Ground state of a quantum graph with one independent loop and nine Dirichlet ends

The wires are AB, AC, BD, CE, CF, DG, FI, GH, HJ, IK, JK, AO, BO, DO, FO, GO, HO, IO, JO, KO of length 1. On each, the Hamiltonian is −d²/dx². At an end marked O, ψ = 0. At the vertices A to K, ψ is continuous and its outgoing slopes add up to zero. Bound the lowest level λ₁.

Bounds are rounded outwards (lower ones down, upper ones up), and the tabulated energies are rounded up. Gaps come from the printed bounds.

The total length is 20, and cutting CE would isolate a part from O, so rearrangement onto an interval with one free end gives λ₁ ≥ π²/1600 ≥ 0.00616.

The torsion function w solves −w″ = 1. Its vertex values, named after the vertices, obey Σ(own − neighbour's)/ℓ = Σℓ/2, summed over a vertex's wires, of lengths ℓ:

6A − 2B − 2C = 3
−2A + 6B − 2D = 3
−2A + 6C − 2E − 2F = 3
−2B + 6D − 2G = 3
−2C + 2E = 1
−2C + 6F − 2I = 3
−2D + 6G − 2H = 3
−2G + 6H − 2J = 3
−2F + 6I − 2K = 3
−2H + 6J − 2K = 3
−2I − 2J + 6K = 3

So (A, B, C, D, E, F, G, H, I, J, K) = (161, 132, 237, 121, 275, 161, 117, 116, 132, 117, 121)/76.

wire | ℓ | w, with x from the first end | maximum | ∫w | ∫w²
AB | 1 | 161/76 + 9x/76 − x²/2 | 2.125 at x = 9/76 | 2.011 | 4.0575
AC | 1 | 161/76 + 3x/2 − x²/2 | 3.118 at C | 2.702 | 7.3842
BD | 1 | 33/19 + 27x/76 − x²/2 | 1.800 at x = 27/76 | 1.748 | 3.0580
CE | 1 | 237/76 + x − x²/2 | 3.618 at E | 3.452 | 11.9368
CF | 1 | 237/76 − x/2 − x²/2 | 3.118 at C | 2.702 | 7.3842
DG | 1 | 121/76 + 17x/38 − x²/2 | 1.692 at x = 17/38 | 1.649 | 2.7212
FI | 1 | 161/76 + 9x/76 − x²/2 | 2.125 at x = 9/76 | 2.011 | 4.0575
GH | 1 | 117/76 + 37x/76 − x²/2 | 1.658 at x = 37/76 | 1.616 | 2.6136
HJ | 1 | 29/19 + 39x/76 − x²/2 | 1.658 at x = 39/76 | 1.616 | 2.6136
IK | 1 | 33/19 + 27x/76 − x²/2 | 1.800 at x = 27/76 | 1.748 | 3.0580
JK | 1 | 117/76 + 21x/38 − x²/2 | 1.692 at x = 21/38 | 1.649 | 2.7212
AO | 1 | 161/76 − 123x/76 − x²/2 | 2.118 at A | 1.143 | 1.6808
BO | 1 | 33/19 − 47x/38 − x²/2 | 33/19 at B | 0.952 | 1.1586
DO | 1 | 121/76 − 83x/76 − x²/2 | 1.592 at D | 0.879 | 0.9859
FO | 1 | 161/76 − 123x/76 − x²/2 | 2.118 at F | 1.143 | 1.6808
GO | 1 | 117/76 − 79x/76 − x²/2 | 1.539 at G | 0.853 | 0.9266
HO | 1 | 29/19 − 39x/38 − x²/2 | 29/19 at H | 0.846 | 0.9121
IO | 1 | 33/19 − 47x/38 − x²/2 | 33/19 at I | 0.952 | 1.1586
JO | 1 | 117/76 − 79x/76 − x²/2 | 1.539 at J | 0.853 | 0.9266
KO | 1 | 121/76 − 83x/76 − x²/2 | 1.592 at K | 0.879 | 0.9859

For a positive function, the least value of −w″/w is a lower bound (Barta), so λ₁ ≥ 1/max w ≥ 0.2763. As a trial state, w gives λ₁ ≤ ∫w/∫w² ≈ 31.404/62.022, at most 0.5064.

Grounding one more vertex (ψ = 0 there) gives a lowest level of at most λ₂. The new torsion function peaks at 2.309 for A, 3.166 for B, 1.5946 for C, 3.455 for D, 13/8 for E, 2.309 for F, 3.551 for G, 3.574 for H, 3.166 for I, 3.551 for J and 3.455 for K. With C grounded it has A = 38/41, B = 105/82, D = 58/41, E = 1/2, F = 38/41, G = 60/41, H = 121/82, I = 105/82, J = 60/41, K = 58/41 and peaks on GH and on HJ, so Barta gives λ₂ ≥ 0.627.

The energy of w is 31.404/62.022 ≈ 0.5063, and its variance is 20/62.022 − 0.5063² ≈ 0.0661. Temple's bound is 0.5063 − 0.0661/(0.627 − 0.5063), which leaves nothing. Each further step solves −v″ = w and replaces w by v. The table gives its energy and variance, and Temple's bound both with λ₂ ≥ 0.627 and with λ₂ ≥ 0.829, which an exact count of levels proves.

step | upper | variance | lower, with 0.627 | with 0.829 | smaller gap/upper | time so far
1 | 0.50634 | 0.0661 | no bound | 0.3014 | 40% | 1 ms
2 | 0.4562 | 0.00800 | 0.4093 | 0.4347 | 4.7% | 4 ms
3 | 0.441298 | 0.0023024 | 0.4288 | 0.4353 | 1.4% | 6 ms
4 | 0.43705 | 0.00064 | 0.4336 | 0.4354 | 0.38% | 9 ms

With the bound on λ₂ at 1.90 times the last energy, this converges slowly. On a wire of length ℓ, a solution of energy k² is fixed by its end values, which allows an exact count. The number of levels below k² is Σ⌊kℓ/π⌋ plus the number of negative Gaussian pivots of the vertex matrix with diagonal Σ cot kℓ and off-diagonals −1/sin kℓ.

Here every kℓ is below π, so only the pivots count.

k | pivots, A to K | count
0.6598 | 3.87, 3.18, 3.03, 2.99, 0.398, 0.986, 2.83, 2.93, 1.02, 2.93, 0.013 | 0
0.6599 | 3.87, 3.18, 3.03, 2.99, 0.398, 0.984, 2.83, 2.93, 1.02, 2.93, −0.0097 | 1

The count alone gives 0.43533 ≤ λ₁ ≤ 0.43547. The iteration's best lower bound is sharper, so in all 0.4354 ≤ λ₁ ≤ 0.43547.